Choosing N-representability conditions beyond P, Q and G: 5 electrons in 6 orbitals of FeC⁺ at 3.85 Å

FeC⁺, with its nuclei 3.85 Å apart along z. We keep 5 electrons in 6 localized ROHF/def2-TZVP orbitals of the doublet, and freeze the other 26. Filled in the mean field: 1 = s(C), 2 = σ(Fe–C). Half filled: 3 = px(C). Empty: 4 = dz²(Fe), 5 = py(C), 6 = σ*(Fe–C).

H = Σ h_pq E_pq + ½ Σ (pq|rs)(E_pq E_rs − δ_qr E_ps), where E_pq = a_p†a_q + b_p†b_q, and a and b annihilate up and down electrons. Our bounds are for this finite model, defined by these rounded integrals, with h_pq = h_qp, (pq|rs) = (qp|rs) = (rs|pq) and all others zero. All energies are in millihartree.
h11 = −2575, h22 = −1414, h33 = −2249, h44 = −1046, h55 = −2226, h66 = −1913, h12 = −40, h14 = 5, h16 = 26, h24 = −17, h26 = 477, h46 = −2
(11|11) = 597, (11|22) = 249, (11|33) = 591, (11|44) = 137, (11|55) = 580, (11|66) = 463, (22|22) = 259, (22|33) = 243, (22|44) = 307, (22|55) = 241, (22|66) = 256, (33|33) = 631, (33|44) = 137, (33|55) = 556, (33|66) = 445, (44|44) = 871, (44|55) = 137, (44|66) = 202, (55|55) = 609, (55|66) = 438, (66|66) = 404
(12|12) = 27, (13|13) = 123, (15|15) = 120, (16|16) = 89, (23|23) = 7, (24|24) = 7, (25|25) = 7, (26|26) = 103, (35|35) = 32, (36|36) = 23, (46|46) = 3, (56|56) = 23
(11|12) = −3, (11|14) = −2, (11|16) = 7, (11|24) = 3, (11|26) = −179, (11|46) = 2, (22|12) = 10, (22|16) = −17, (22|24) = 6, (22|26) = −4, (22|46) = 4, (33|12) = 1, (33|14) = −2, (33|24) = 3, (33|26) = −170, (33|46) = 2, (44|12) = 5, (44|14) = 1, (44|16) = −17, (44|24) = 25, (44|26) = 96, (44|46) = 25, (55|12) = 1, (55|14) = −2, (55|24) = 3, (55|26) = −166, (55|46) = 2, (66|12) = 4, (66|14) = −1, (66|16) = −6, (66|24) = 4, (66|26) = −123, (66|46) = 3
(12|16) = −49, (12|24) = 1, (13|23) = 1, (13|34) = −1, (13|36) = −3, (14|26) = 1, (15|25) = 1, (15|45) = −1, (15|56) = −2, (16|24) = −1, (16|26) = −4, (16|46) = −1, (23|36) = −13, (24|46) = 5, (25|56) = −13, (26|46) = 1

How cheaply can we bound the energy E of the lowest doublet to within 5? The variational 2-RDM (two-electron reduced density matrix) lower bound, or bootstrap, is a semidefinite program. Its unknowns are the one- and two-body moments (expectation values), and it minimizes ⟨H⟩ under conditions that the true state meets. The moments that it finds, the minimizer, need not be those of any state. They can be taken real, and averaged over spin rotations and the changes of orbitals' signs that leave H unchanged. For an open shell, averaging over rotations makes the program smaller but the bound weaker. We start with the sum rules ⟨N⟩ = 5, ⟨E_pq N⟩ = 5⟨E_pq⟩ and ⟨S²⟩ = ¾, and with ⟨O†O⟩ ≥ 0 for every O that removes two electrons (the P condition), adds two (Q) or moves one (G). At each step we try further conditions, going on to larger ones, up to a limit, if none gains much. We shortlist them by their results, and from that list keep the cheapest that meets the target, or else the cheapest that gains at least two thirds as much as the best.

For orbital 1, say, α1 = a1†a1, β1 = b1†b1, α1′ = 1 − α1, n1 = E11, m1 = 2 − n1, q1 = n1 − 1, S1 is its spin, and z1, s1 and d1 project on zero, single and double occupation. A configuration lists the number of electrons in each orbital. The upper bound comes from a truncated configuration-interaction (CI) trial state, here CI in the configurations 220010, 210011, 200012, 022010, 012011 and 002012, at −6982.38. Its main configurations, with their weights rounded down, are 220010 50.7%, 210011 30.0%, 200012 16.7%, 022010 1.2%, 012011 0.72%, 002012 0.41%. We build several such states with the help of full CI, which is affordable here, and pick one with a small error. Full CI also guides the search, by showing how much is left to gain. Numbers are computed in floating point unless they are called proved. Proved bounds are rounded outwards. Unproved energies and gains can be off by 1 in their last digit, as we round them so that they add up. Working uses the printed numbers, an expectation value given without working uses the unrounded moments, and a 0 may be a small number rounded.

Step 1. P, Q and G give −7012.89, which leaves a gap of 30.51. We show a few of the moments, rounded, in units of 10⁻³. We mostly pick ones that differ a lot from the trial state's, or that a test below depends on.
moment | meaning | trial state | minimizer
n3 | electrons in px(C) | 48 | 481
q5 | excess electrons in py(C) | 0 | −326
s5 | py(C) singly occupied | 1000 | 652
z1 | s(C) empty | 24 | 85
S1·S5 | spin correlation of s(C) and py(C) | 0 | 37
E62 | an electron from σ(Fe–C) to σ*(Fe–C) | −148 | −9
E51² | a pair from s(C) to py(C) | 0 | −197
Against the trial state, the minimizer changes the terms of H that move no electrons by +45.4. Among the others, it saves most on moving an electron from σ(Fe–C) to σ*(Fe–C) (−40.4), then a pair from s(C) to py(C) (−23.6), then a pair from s(C) to σ*(Fe–C) (−15.8).

Erdahl's T2 condition is ⟨O†O + OO†⟩ ≥ 0 for any sum O of products of a creator followed by two annihilators. The three-body terms cancel. The negative eigenvalues of the whole T2 matrix, over spin orbitals, add up to −1746 in those units, with most weight on products of the orbitals 1†12 (8%), 6†26 (8%), 5†26 (8%) and 1†16 (7%).

To find the numbered tests, we scan thousands of simple inequalities at the minimizer, and pick a few that it breaks, favouring short ones with a large estimated gain.

(1) W = S1·S2 − 3 S1·S5 vanishes unless s(C) has an unpaired electron. If only orbital 2 has one too, W ≥ −¾, and if only 5 has, W ≥ −¾. If both have, W is −½ in the quartet and ½ ± ½√13 in the doublets. So, rounding down, W ≥ −(11/8) s1.
⟨(11/8) s1 + S1·S2 − 3 S1·S5⟩ = (11/8)(14) + (−25) − 3(37) ≈ −117, which is impossible. The trial state gives 0.

(2) X = β1′ + β5 − α1′ takes integer values, so X(X − 1) ≥ 0.
⟨½X(X − 1)⟩ = ⟨α1′ − α1′β1′ − α1′β5 + β1′β5⟩ = 92 − 85 − 66 + 42 = −17, which is impossible. The trial state gives 0.

T2′ extends T2 by letting each of its two squares add its own single annihilators, on any of the same orbitals, to O. Braces limit O to some orbitals. Three sets in braces give the orbitals for each of O's three factors. Doublet or quartet limits O to that spin. We can ask that a few orbitals have a positive reduced density matrix, with only the electron numbers and spins that the other orbitals can complete. Its higher moments are new unknowns, shared with any other condition on those orbitals.
A condition's cost is its number of Lagrange multipliers: one for an equation or inequality, and r(r + 1)/2 for each spin block with r rows, which makes 2034 for P, Q and G. Its least eigenvalue is that of its matrix at the current minimizer, in the moments' units, with a row for each distinct product of operators. Its gain is the rise in the bound when we add it and solve again. A density matrix has a row for each allowed state. Higher moments are chosen to make the least eigenvalue as large as possible, even where kept conditions share them.
To search for good orbitals for a type of condition, we estimate the gains of many choices, solve with up to three of the most promising, and list the best. Other candidates may just take the orbitals of a numbered test. In all we solve with 13 conditions, and list 8.
condition | cost | least eigenvalue | gain
(1) alone | 1 | – | 5.01
density matrix of {1,5} | 15 | −17 | 5.84
(2) for every choice of orbitals | 30 | – | 4.27
quartet T2 on {1,2,6} | 45 | −38 | 2.73
T2′ on {1,5} | 81 | −48 | 4.93
density matrix of {1,2,5} | 104 | −4.3 | 6.52
T2′ on {1}†{1}{2,3,5,6} | 181 | −49 | 11.30
density matrices of {1,2,6} and {1,3,5} | 208 | −4.6 | 15.25
We keep T2′ on {1}†{1}{2,3,5,6}, and the gap falls to 19.21.

Step 2. The unit is now 10⁻⁴.
moment | meaning | trial state | minimizer
n3 | electrons in px(C) | 484 | 2820
s5 | py(C) singly occupied | 10000 | 8164
z1 | s(C) empty | 242 | 405
S1·S5 | spin correlation of s(C) and py(C) | 0 | 66
E62 | an electron from σ(Fe–C) to σ*(Fe–C) | −1478 | −122

The negative eigenvalues of T2 add up to −12436, led by 6†26 (11%), 6†24 (8%), 1†16 (7%) and 1†12 (7%).

(3) The spin of py(C) can couple to s(C) only while that holds one electron, and S1·S5 is −¾ in a singlet and ¼ in a triplet. So S1·S5 ≤ ¼ s1.
⟨¼ s1 − S1·S5⟩ = ¼(178) − 66 = −21.5, which is impossible. The trial state gives 0.

(4) This tests the amplitude for moving an electron from s(C) to σ*(Fe–C) with the T2 operators u = b1†a1a2, v = b1†a2a6 and w = b2†a1a2, writing (u,v) for ⟨u†v + vu†⟩.
(u,u) = ⟨α1β1′α2 + α1′β1α2′⟩ = ⟨β1′ − α1′β1′ + α1′α2′ − β1′α2′⟩ = 494 − 405 + 222 − 260 = 51
(v,v) = ⟨β1′α2α6 + β1α2′α6′⟩ = ⟨α2′ − β1′α2′ + β1′α6 − α2′α6⟩ = 3190 − 260 + 338 − 2661 = 607
(w,w) = ⟨α1α2β2′ + α1′α2′β2⟩ = ⟨β2′ + α1′α2′ − α1′β2′ − α2′β2′⟩ = 3190 + 222 − 260 − 1809 = 1343
(u,v) = ⟨−a6†a1β1′ + a6†a1α2′⟩ = −51 + (−286) = −337
(u,w) = ⟨−b2†b1 + b2†b1α1′ + b2†b1α2′⟩ = −472 + 10 + 118 = −344
(v,w) = ⟨a6†b2†b1a1⟩ = 47
For O = 6u + 2v + w, (O,O) = 36(51) + 4(607) + 1343 + 24(−337) + 12(−344) + 4(47) = −6421, which is impossible. The trial state gives 4095. Mixing in 6421/10516 ≈ 61% of the trial state would repair it, so alone it can close at most that much of the gap.

We solve with 16 conditions, and list 10.
condition | cost | least eigenvalue | gain
(3) alone | 1 | – | 0.43
(4) alone | 1 | – | 0.32
density matrix of {1,3} | 15 | −13 | 0.56
density matrix of {1,5} | 15 | −15 | 0.68
quartet T2 on {1,2,6} | 45 | −204 | 0.59
T2 on {1,2}†{2}{1,6} | 46 | −166 | 0.34
T2′ on {1,6} | 81 | −63 | 0.10
T2 on {1,2}†{1,6}{1,2,6} | 157 | −208 | 1.82
density matrices of {1,2,6} and {1,3,5} | 208 | −23 | 3.95
T2′ on {1,2}†{1,6}{2,6} | 231 | −204 | 1.82
The last addition has cut the gain of the density matrix of {1,5} from 5.84 to 0.68. We keep the density matrices of {1,2,6} and {1,3,5}, and the gap falls to 15.26.

Step 3. The unit is now 10⁻³.
moment | meaning | trial state | minimizer
d6 | σ*(Fe–C) doubly occupied | 172 | 205
S2·S5 | spin correlation of σ(Fe–C) and py(C) | −225 | −78
S2·S6 | spin correlation of σ(Fe–C) and σ*(Fe–C) | −39 | −116
E62 | an electron from σ(Fe–C) to σ*(Fe–C) | −148 | −60
E61² | a pair from s(C) to σ*(Fe–C) | 0 | −89

T1 is like T2, but for products of three annihilators. The negative eigenvalues of T1 add up to −363, led by 256 (35%), 224 (13%), 135 (7%) and 246 (6%). Those of T2 add up to −1417, led by 6†24 (9%), 6†56 (9%), 6†26 (9%) and 2†25 (8%).

(5) This tests the amplitude for moving an electron from σ(Fe–C) to σ*(Fe–C) with the T2 operators u = b6†a2a6, v = b5†a5a6 and w = b5†a2a5.
(u,u) = ⟨α2α6β6′ + α2′α6′β6⟩ = ⟨α6 − α2′α6 + α2′β6 − α6β6⟩ = 307 − 287 + 210 − 205 = 25
(v,v) = ⟨α5β5′α6 + α5′β5α6′⟩ = ⟨β5 − α5β5 + α5α6 − β5α6⟩ = 461 − 3 + 128 − 117 = 469
(w,w) = ⟨α2α5β5′ + α2′α5′β5⟩ = ⟨α5 − α2′α5 + α2′β5 − α5β5⟩ = 461 − 153 + 101 − 3 = 406
(u,v) = ⟨−a5†b6†b5a2⟩ = −142
(u,w) = ⟨−a5†b6†b5a6⟩ = 11
(v,w) = ⟨−a6†a2α5 + a6†a2β5⟩ = −(−75) + 67 = 142
For O = 6u + 2v − w, (O,O) = 36(25) + 4(469) + 406 + 24(−142) − 12(11) − 4(142) = −926, which is impossible. The trial state gives 1089.

We solve with 21 conditions, and list 10.
condition | cost | least eigenvalue | gain
(5) with any coefficients | 6 | −23 | 0.12
quartet T2 on {2,4,6} | 45 | −19 | 0.18
T2 on {4}†{1,2,6}{1,2,6} | 51 | −27 | 0.34
T2′ on {3,6} | 81 | −7.0 | 0.01
density matrix of {2,4,6} | 104 | −2.5 | 9.26
T2 on {5,6}†{2,5}{5,6} | 126 | −23 | 0.12
T2 on {1,2}†{1,6}{1,2,6} | 157 | 0.18 | 0.00
T2′ on {4}†{1,2,6}{1,2,6} | 159 | −27 | 0.35
T1 on {2,4,5,6} | 220 | −47 | 2.76
T2 on {1,4}†{1,2,5,6}{1,2,5,6} | 606 | −27 | 0.72
We keep the density matrix of {2,4,6}, and the gap falls to 6.00.

Step 4. The unit is now 10⁻⁴.
moment | meaning | trial state | minimizer
m2 | holes in σ(Fe–C) | 6509 | 5930
z2 | σ(Fe–C) empty | 1717 | 2092
S2·S5 | spin correlation of σ(Fe–C) and py(C) | −2249 | −1272
S2·S6 | spin correlation of σ(Fe–C) and σ*(Fe–C) | −388 | −882
E62² | a pair from σ(Fe–C) to σ*(Fe–C) | −5981 | −7085
Against the trial state, the minimizer changes the terms of H that move no electrons by +21.4. Among the others, it saves most on moving a pair from σ(Fe–C) to σ*(Fe–C) (−11.4), then a pair from s(C) to σ*(Fe–C) (−6.4), then an electron from σ(Fe–C) to σ*(Fe–C) (−5.9).

The negative eigenvalues of T1 add up to −2600, led by 256 (42%), 136 (15%), 255 (7%) and 236 (5%). Those of T2 add up to −14055, led by 6†56 (13%), 6†26 (12%), 2†26 (11%) and 2†25 (10%).

(6) While σ(Fe–C) holds one electron, the other orbitals have spin 0 or 1, to make ½ in all. Then S2·S = ½(S² + S2² − (S − S2)²) is ¾ or −¼. So S2·S ≥ −¼ s2.
⟨S2·S⟩ = ⟨¾ s2 + S1·S2 + S2·S3 + S2·S4 + S2·S5 + S2·S6⟩ = ¾(1746) + (−49) + 115 + (−10) + (−1272) + (−882) = −788.5
⟨¼ s2 + S2·S⟩ = ¼(1746) + (−788.5) = −352, which is impossible. The trial state gives 438.

We solve with 10 conditions, and list 6.
condition | cost | least eigenvalue | gain
(6) for every choice of orbitals | 6 | – | 0.21
T1 on {2,4,5,6} | 220 | −370 | 0.62
quartet T2 on {2,3,5,6} | 300 | −447 | 0.94
density matrices of {1,2,5}, {2,3,6} and {2,5,6} | 312 | −48 | 1.67
T2′ on {1,5,6}†{2,5}{2,6} | 480 | −500 | 0.87
T2′ on {2,5,6} | 606 | −731 | 0.85
We keep the density matrices of {1,2,5}, {2,3,6} and {2,5,6}, and the gap falls to 4.33.

These four additions cost 805, and meet the target. Leaving out each addition in turn would lose 0.00, 3.15, 9.87 and 1.67. So T2′ on {1}†{1}{2,3,5,6}, the costliest that the target can spare, could now be dropped, which would save 181 and leave a gap of 4.33. For comparison, P, Q and G would leave 21.42 with all of T1 at a cost of 2695, or 13.30 with all of T2′ at a cost of 30201.

For the member of the multiplet with Sz = S, which S₊ annihilates, instead of the average over rotations, P, Q and G alone would cost 5772 and leave an energy gap of 21.80.

For the conditions that we kept, the Lagrange multipliers write H as a constant plus terms with nonnegative expectation values (a sum-of-squares certificate, too long to print). Rounding them and the trial state, checking in exact arithmetic and rounding the result outwards proves −6986.71 ≤ E ≤ −6982.37.
Evaluating the certificate in the trial state shows where the remaining gap is, rounded so as to add up: 0.23 in P, 0.92 in Q, 1.00 in G, 1.53 in the density matrices of {1,2,6} and {1,3,5}, 0.05 in the density matrix of {2,4,6} and 0.60 in the density matrices of {1,2,5}, {2,3,6} and {2,5,6}. The other condition has under 0.01. Full CI gives −6985.39, so 3.01 of the gap is the trial state's own error.